Moments of a positive wave function for a sextic potential on the line

(a) A particle on the line has H = −d²/dx² + V with V = x⁶/4 + x⁴ + 6x² (ħ²/2m = 1). E₀ is its lowest energy. Enclose E₀ by the method of Handy and Bessis, with no trial state.
(b) As in (a), with V = x⁶ + 2x⁴ + 6x².

Bounds are rounded outwards (lower ones down, upper ones up). Gaps and percentages come from the rounded numbers as printed.

(a) The ground state has no node, so work among even states. By symmetry all formulas are written for x > 0.

The lowest eigenfunction ψ is positive, so μₙ = (x²ⁿ e^(−x⁴/8 − x²/2), ψ) are moments of a positive measure; set μ₀ = 1. Moving H onto the test function gives Eμₙ = (H(x²ⁿ e^(−x⁴/8 − x²/2)), ψ), which fixes each next moment.

Eμ₀ = μ₀ + 13μ₁/2 gives μ₁ = (2E − 2)/13. Now μ₁ ≥ 0, that is E ≥ 1.

Eμ₁ = −2μ₀ + 5μ₁ + 17μ₂/2 gives μ₂ = (4E² − 24E + 72)/221. By Cauchy–Schwarz, μ₀μ₂ − μ₁² ≥ 0, that is −4E² − 44E + 217 ≥ 0. Its real zeros are near −14.7 and 3.692. It is negative for E ≥ 3.7, so E₀ < 3.7.

Eμ₂ = −12μ₁ + 9μ₂ + 21μ₃/2 gives μ₃ = (8E³ − 120E² + 1392E − 2112)/4641. By Cauchy–Schwarz, μ₁μ₃ − μ₂² ≥ 0, that is −4E⁴ − 20E³ + 1701E² − 2910E − 2316 ≥ 0. Its real zeros are near −24.0, −0.591, 2.3810 and 17.2. It is negative on [1, 2.38], so E₀ > 2.38.

Eμ₃ = −30μ₂ + 13μ₃ + 25μ₄/2 gives μ₄ = (16E⁴ − 448E³ + 10944E² − 70656E + 145632)/116025. By Cauchy–Schwarz, μ₂μ₄ − μ₃² ≥ 0, that is −4E⁶ + 36E⁵ + 3945E⁴ − 45804E³ + 51210E² − 519300E + 1698156 ≥ 0. Its real zeros are near −32.6, 2.67954, 11.5 and 29.6. It is negative on [2.68, 3.7], so E₀ < 2.68.

So 2.38 ≤ E₀ ≤ 2.68, a gap of 12% of the zero-point energy. Numerically (uncertified) E₀ ≈ 2.585. On the same scale the lower bounds 1.00 and 2.38 miss it by 61% and 7.9%, and the upper bounds 3.70 and 2.68 by 43% and 3.7%.

(b) The lowest eigenfunction ψ is positive, so μₙ = (x²ⁿ e^(−x⁴/4 − x²/2), ψ) are moments of a positive measure; set μ₀ = 1. Moving H onto the test function gives Eμₙ = (H(x²ⁿ e^(−x⁴/4 − x²/2)), ψ), which fixes each next moment.

Eμ₀ = μ₀ + 8μ₁ gives μ₁ = (E − 1)/8. Now μ₁ ≥ 0, that is E ≥ 1.

Eμ₁ = −2μ₀ + 5μ₁ + 12μ₂ gives μ₂ = (E² − 6E + 21)/96. By Cauchy–Schwarz, μ₀μ₂ − μ₁² ≥ 0, that is −E² − 6E + 39 ≥ 0. Its real zeros are near −9.93 and 3.928. It is negative for E ≥ 4, so E₀ < 4.

Eμ₂ = −12μ₁ + 9μ₂ + 16μ₃ gives μ₃ = (E³ − 15E² + 219E − 333)/1536. By Cauchy–Schwarz, μ₁μ₃ − μ₂² ≥ 0, that is −E⁴ + 390E² − 648E − 765 ≥ 0. Its real zeros are near −20.5, −0.798, 2.4891 and 18.8. It is negative on [1, 2.48], so E₀ > 2.48.

Eμ₃ = −30μ₂ + 13μ₃ + 20μ₄ gives μ₄ = (E⁴ − 28E³ + 894E² − 6060E + 14409)/30720. By Cauchy–Schwarz, μ₂μ₄ − μ₃² ≥ 0, that is −E⁶ + 14E⁵ + 1017E⁴ − 11868E³ − 11583E² − 125586E + 655911 ≥ 0. Its real zeros are near −31.0, 2.8457, 12.8 and 33.4. It is negative on [2.85, 4], so E₀ < 2.85.

So 2.48 ≤ E₀ ≤ 2.85, a gap of 14% of the zero-point energy. Numerically (uncertified) E₀ ≈ 2.725. On the same scale the lower bounds 1.00 and 2.48 miss it by 63% and 9.0%, and the upper bounds 4.00 and 2.85 by 47% and 4.6%.